A Landau-level droplet of six spin-polarized fermions at L = 52 with Gaussian repulsion: bounds from smaller clusters

Six spin-polarized fermions in the plane are restricted to one Landau level, with orbitals of angular momentum 0, 1, 2, … and total angular momentum L = 52, which leaves 2,702 states. A pair of relative angular momentum m (odd) has the energy V_m = (3/4)^m, as for a Gaussian potential in the lowest level. Bound the least interaction energy E.

Bounds are rounded outwards (lower ones down, upper ones up), the certificate's constant down, and the first term of each S(x) up. Gaps come from the printed numbers.

The energy is Σ V_m n_m, where n_m ≥ 0 is the mean number of pairs with that m, so conditions on the n_m bound it from below. The m of the 15 pairs sum to 6/2 times the part of L that isn't in the centre of mass, so Σ m n_m ≤ 6·52/2 = 156, a mean m ≤ 52/5. The optimum, on the convex hull of V_m, is n₉ = 4.5 and n₁₁ = 10.5, with V₉ ≈ 0.07508 and V₁₁ ≈ 0.04224, so E ≥ 4.5·0.07508 + 10.5·0.04224 → 0.78.

The guiding-centre structure factor at wave number √x is a mean square. Averaged over directions, that says S(x) = 3 exp(x/2) + Σ n_m L_m(x) ≥ 0, with Laguerre's L_m. With the first term rounded up, that optimum has S(0.3) ≈ 3.49 + 4.5·(−0.418) + 10.5·(−0.465) ≈ −3.3. Imposing it at 19 points up to x = 5 gives 1.83, at n₅ ≈ 5.52, n₇ ≈ 3.68, n₁₇ ≈ 3.81 and n₁₉ ≈ 2.00 (rounded afterwards). The rounded certificate is V_m ≥ 0.4361 − 0.0219 m + 0.0858 L_m(0.3) + 0.27 L_m(0.4) for m = 1, 3, …, 51, so E ≥ 15·0.4361 − 0.0219·156 − 0.0858·3.49 − 0.27·3.67 ≥ 1.83.

Clusters give another bound. Let e_k(M) be the least energy of k particles with angular momentum M. Any k of the six have the same energy per pair as the whole, and a mean internal M ≤ 52(k − 1)/5, so the lower convex hull of e_k over all M ≤ 52 bounds that energy. Only M near the mean are listed, but the hull also takes in the others, bounded by diagonalization or by the hull for k − 1.
k = 3, mean M ≤ 104/5: for M = 16 to 25, e₃ ≥ 0.4027, 0.4027, 0.2693, 0.2693, 0.2693, 0.1799, 0.1799, 0.1799, 0.1202, 0.1202. The hull rests on M = 18 and 21, so E ≥ (15/3)·[(1/15)·0.2693 + (14/15)·0.1799] ≥ 0.92.
k = 4, mean M ≤ 156/5: for M = 27 to 36, e₄ ≥ 0.7973, 0.7803, 0.7534, 0.6, 0.6, 0.591, 0.5825, 0.4531, 0.4531, 0.4483. The hull rests on M = 30 and 34, so E ≥ (15/6)·[(7/10)·0.6 + (3/10)·0.4531] ≥ 1.38.

From above, the best single configuration, in the orbitals 2, 8, 9, 10, 11, 12, has n₁, n₃, …, n₁₅ ≈ 1.64, 1.87, 1.44, 1.37, 1.74, 1.55, 0.86, 0.87 and, from all its unrounded n_m, E ≤ 2.79. Diagonalization gives 0.02, 2.86, 2.34, 1.64, 1.34, 1.28, 1.26, 1.19 and E ≤ 2.21, with one unit of L in the centre of mass.
bound | largest matrix | E ≥ | gap/2.21 | time
pairs | 1 | 0.78 | 65% | –
pairs and S(x) | 1 | 1.83 | 17% | 30 ms
k = 3 | 52 | 0.92 | 58% | 10 ms
k = 4 | 511 | 1.38 | 38% | 0.2 s

For L = 49 to 54, the best of these methods, rerun at each L, put E in [2.05, 2.39], [1.97, 2.25], [1.90, 2.21], [1.83, 2.21], [1.77, 2.16], [1.71, 2.06].